Rydberg blockade on a triangulated polyhedron with 14 vertices, at detuning Δ = 0

Among 14 atoms, the blockaded pairs are the path 1–2–…–14, 1–4, 1–5, 2–4, 2–5, 2–6, 2–7, 3–7, 4–7, 4–8, 5–8, 5–9, 6–9, 6–11, 6–12, 7–12, 8–12, 8–14, 9–11, 9–14, 10–14, 11–13, 11–14, 12–14. No such pair may be doubly excited. In units of half the Rabi frequency, H = −Σ σˣᵢ − Δk on the allowed configurations, where k counts excited atoms and Δ = 0. Bound the lowest energy E₀.

Bounds, including those on Hψ/ψ, ⟨k⟩ and the cliques' levels, are rounded outwards (lower ones down, upper ones up). Widths come from the printed bounds.

Keeping the blockade only inside the cliques {1,2,4,5}, {3}, {6}, {7,8,12}, {9,10,11,14}, {13} enlarges the space, which can only lower the energy. Each clique is then a superatom whose drive grows as √size, with lowest level −√4 = −2, −√3 > −1.733 and −√1 = −1, so E₀ ≥ −2×2 − 1.733 − 3×1 = −8.733.

Off-diagonal elements are ≤ 0, so E₀ ≥ min Hψ/ψ for any ψ > 0 (Barta). The N(k) configurations with k excitations leave at most F(k) atoms free to be excited. Take ψ = 0.65ᵏ. Then Hψ/ψ (last column) is lowest for an excited set that leaves the most free:
k | N | such a set | its free atoms | F | −k/0.65 − 0.65F ≥
0 | 1 | {} | {1…14} | 14 | −9.1
1 | 14 | {1} | {3,6…14} | 10 | −8.04
2 | 55 | {1,3} | {6,8…14} | 8 | −8.28
3 | 66 | {1,3,6} | {8,10,13,14} | 4 | −7.22
4 | 27 | {1,3,6,8} | {10,13} | 2 | −7.46
5 | 6 | {1,3,6,8,10} | {13} | 1 | −8.35
6 | 1 | {1,3,6,8,10,13} | {} | 0 | −9.24
So this ψ gives E₀ ≥ −9.24. From above, ψ = 0.5ᵏ weights the rows by N×0.25ᵏ ≈ 1, 3.50, 3.44, 1.03, 0.105, 0.00586, 0.000244. The unrounded weights give ⟨k⟩ ≥ 1.533, so E₀ ≤ −(2/0.5)⟨k⟩ ≤ −6.13.

Now let ψ be any function of k. Barta gives E₀ ≥ −7.83 if every ratio r(k) = ψ(k+1)/ψ(k) has F(k)r(k) ≤ 7.83 − k/r(k−1). Rounding each down:
  r(0) = 7.83/14 → 0.559
  r(1) = (7.83 − 1/0.559)/10 → 0.604
  r(2) = (7.83 − 2/0.604)/8 → 0.564
  r(3) = (7.83 − 3/0.564)/4 → 0.627
  r(4) = (7.83 − 4/0.627)/2 → 0.725
  r(5) = (7.83 − 5/0.725)/1 → 0.933
and finally 7.83 − 6/0.933 ≈ 1.4 ≥ 0. This is a tridiagonal eigenproblem with squared off-diagonals (k+1)F(k) = 14, 20, 24, 16, 10, 6. Rayleigh's upper bound replaces F(k) by its mean (k+1)N(k+1)/N(k), giving 14, 2²×55/14 ≈ 15.7, 3²×66/55 ≈ 10.8, 4²×27/66 ≈ 6.55, 5²×6/27 ≈ 5.56, 6²×1/6 ≈ 6.00.

Or each excited atom brings its own factor:
atoms | neighbours | factor | true occupation ≈
1, 3, 10, 13 | 1: {2,4,5} | 0.78 | 0.35
2, 4, 11, 14 | 2: {1,3…7} | 0.31 | 0.03
5, 7, 9, 12 | 5: {1,2,4,6,8,9} | 0.44 | 0.04
6, 8 | 6: {2,5,7,9,11,12} | 0.78 | 0.25
Of the 170 configurations, none is worse than the first of these three:
  {5,7,11} excited, none free: −2/0.44 − 1/0.31 ≥ −7.772
  {2,8,11} excited, none free: −2/0.31 − 1/0.78 ≥ −7.734
  {1,3,6,8,10,13} excited, none free: −6/0.78 ≥ −7.693
So E₀ ≥ −7.772, against −9.24 with one factor.

Barta's and Rayleigh's bounds, each optimized separately, with parameters counted after symmetry and widths relative to the 6.5382 that driving provably gains:
  ψ(k), from the two tridiagonal eigenvalues (6 parameters): [−7.8226, −6.1928], 25%
  a factor per excited atom (4 parameters): [−7.7016, −6.5038], 18%
  × a function of k (9 parameters): [−7.0529, −6.5229], 8.1%
  × a factor per free atom (12 parameters): [−6.6648, −6.5351], 2.0%
  × second-neighbour pair factors (22 parameters): [−6.5745, −6.5376], 0.56%
  eigenvector (all 170 configurations): [−6.5383, −6.5382]

Eigenvectors also give E₀ ≥ −6.0428 at Δ = −0.25 and −7.1415 at 0.25. By concavity in Δ, the ground state's ⟨k⟩ lies between 4(6.5382 − 6.0428) = 1.9816 and 4(7.1415 − 6.5382) = 2.4132.